Stability against breakup of charges (+2, −1, +1, −2) of masses (∞, 2, 1, 1) in a plane

Four point charges move in a continuous plane, with H = Σ pᵢ²/2mᵢ + Σᵢ<ⱼ qᵢqⱼ/rᵢⱼ and ħ = 1. Particles 1 to 4 have charges +2, −1, +1, −2 and masses ∞, 2, 1, 1. E is the bottom of the spectrum. Labels such as 12 name groups of particles. Is there a bound state, and by how much?

All bounds are rounded outwards (lower ones down, upper ones up), with T and the required −V rounded up. Percentages come from the printed numbers and, except the first trial function's, are rounded down.

By the HVZ theorem the continuum starts at the lowest breakup into two fragments. A trial energy proves binding only against lower bounds on those. A fragment with no attraction counts as 0, and a pair with attraction −g/r and ν = 1/mᵢ + 1/mⱼ has −2g²/ν. Triples are bounded below by a verified local energy (Barta) or by their pairs. Upper bounds come from Gaussians or from their own breakups. Rounded outwards:
12: g = 2, ν = 0.5, energy −16
14: g = 4, ν = 1, energy −32
23: g = 1, ν = 1.5, energy [−1.334, −1.333]
34: g = 2, ν = 2, energy −4
123: [−16.028, −16.000], not shown to be below its pair 12
124: [−33.209, −33.020], at least 3.1% below its pair 14
134: [−32.086, −32.000], not shown to be below its pair 14
234: [−4.007, −4.000], not shown to be below its pair 34

The breakups are:
fragments | their charges | energy
14 + 23 | 0, 0 | [−33.334, −33.333]
124 + 3 | −1, +1 | [−33.209, −33.020]
134 + 2 | +1, −1 | [−32.086, −32.000]
12 + 34 | +1, −1 | −20
123 + 4 | +2, −2 | [−16.028, −16.000]
234 + 1 | −2, +2 | [−4.007, −4.000]
13 + 24 | +3, −3 | 0
The lowest is 14 + 23.

A first trial function is exp(−Σ aᵢⱼrᵢⱼ²), with a₁₂ = 0.17, a₁₄ = 25, a₂₃ = 0.68, a₃₄ = 0.018 and the rest zero. Its kinetic energy is Σaν ≈ (0.17 × 0.5 + 25 × 1 + 0.68 × 1.5 + 0.018 × 2) ≈ 26.1. Each ⟨1/r⟩ is √(2π/Ω), where Ω is the pair's resistance in a network of conductances aᵢⱼ: Ω₁₂ = 5.333, Ω₁₃ = 6.494, Ω₁₄ = 0.03997, Ω₂₃ = 1.436, Ω₂₄ = 5.365, Ω₃₄ = 6.525. The potential energy is −2 × 1.085 + 2 × 0.9836 − 4 × 12.54 − 2.092 + 2 × 1.082 − 2 × 0.9813 ≈ −52.3. The total, about −26.2, is 21% short of −33.334.

Sums of such Gaussians, with every aᵢⱼ locally optimized as a random search adds terms, under a growing cap on their widths, give in ball arithmetic the upper bounds U. Margins are relative, and rounded down.
Gaussians | U | margin below −33.334 | seconds
1 | −26.1 | −21.8% | 0.07
3 | −32.6 | −2.21% | 0.3
8 | −33.2 | −0.402% | 0.7
20 | −34.447 | 3.33% | 1.3
60 | −34.656 | 3.96% | 3.1
200 | −34.681 | 4.04% | 10
With one Gaussian, this search's gain over the function above is lost in the rounding.

U first passes −33.334 with 20 Gaussians. The system is bound, by at least 1.34. A separate splitting of H into triples gives E ≥ −36.07, so the binding energy is at most 2.74.

In the last trial state (⟨1/r⟩ is rounded so as to raise the energy, and ⟨r⟩ is uncertified):
pairs | qᵢqⱼ | ⟨1/r⟩ | ⟨r⟩ | ⟨r⟩ of the pair alone
12 | −2 | 9.2187 | 0.268 | 0.125
13 | +2 | 2.6093 | 0.639 | –
14 | −4 | 14.574 | 0.143 | 0.125
23 | −1 | 2.8455 | 0.650 | 0.750
24 | +2 | 5.3142 | 0.330 | –
34 | −2 | 2.8148 | 0.648 | 0.500
Its potential energy is thus V ≤ −69.361, and its kinetic energy is found to be T ≤ 12.197/m₂ + 1.2965/m₃ + 27.287/m₄. For other masses the same state, best dilated, gives E ≤ −V²/(4T). That proves binding if it's below each breakup whose fragments don't have opposite charges, since a 1/r tail binds any that do. For example:
change | T | E ≤ | those breakups ≥ | verdict
m₂ × 0.5 | 40.781 | −29.49 | −33.00 (14 + 23) | undecided
m₂ × 0.9 | 35.360 | −34.01 | −33.29 (14 + 23) | bound
m₂ × 1.1 | 34.128 | −35.24 | −33.38 (14 + 23) | bound
m₂ × 2 | 31.633 | −38.02 | −33.60 (14 + 23) | bound
m₃ × 0.5 | 35.979 | −33.42 | −32.80 (14 + 23) | bound
m₃ × 0.9 | 34.827 | −34.53 | −33.25 (14 + 23) | bound
m₃ × 1.1 | 34.565 | −34.79 | −33.42 (14 + 23) | bound
m₃ × 2 | 34.034 | −35.33 | −34.00 (14 + 23) | bound
m₄ × 0.5 | 61.969 | −19.40 | −17.34 (14 + 23) | bound
m₄ × 0.9 | 37.714 | −31.89 | −30.14 (14 + 23) | bound
m₄ × 1.1 | 32.202 | −37.34 | −36.54 (14 + 23) | bound
m₄ × 2 | 21.039 | −57.16 | −65.34 (14 + 23) | undecided
At the original masses it's enough that −V ≥ 68.003 > √(4 × 34.682 × 33.334). The repulsions add up to at most 15.85 and can only raise thresholds, so they could all be 8.5% stronger.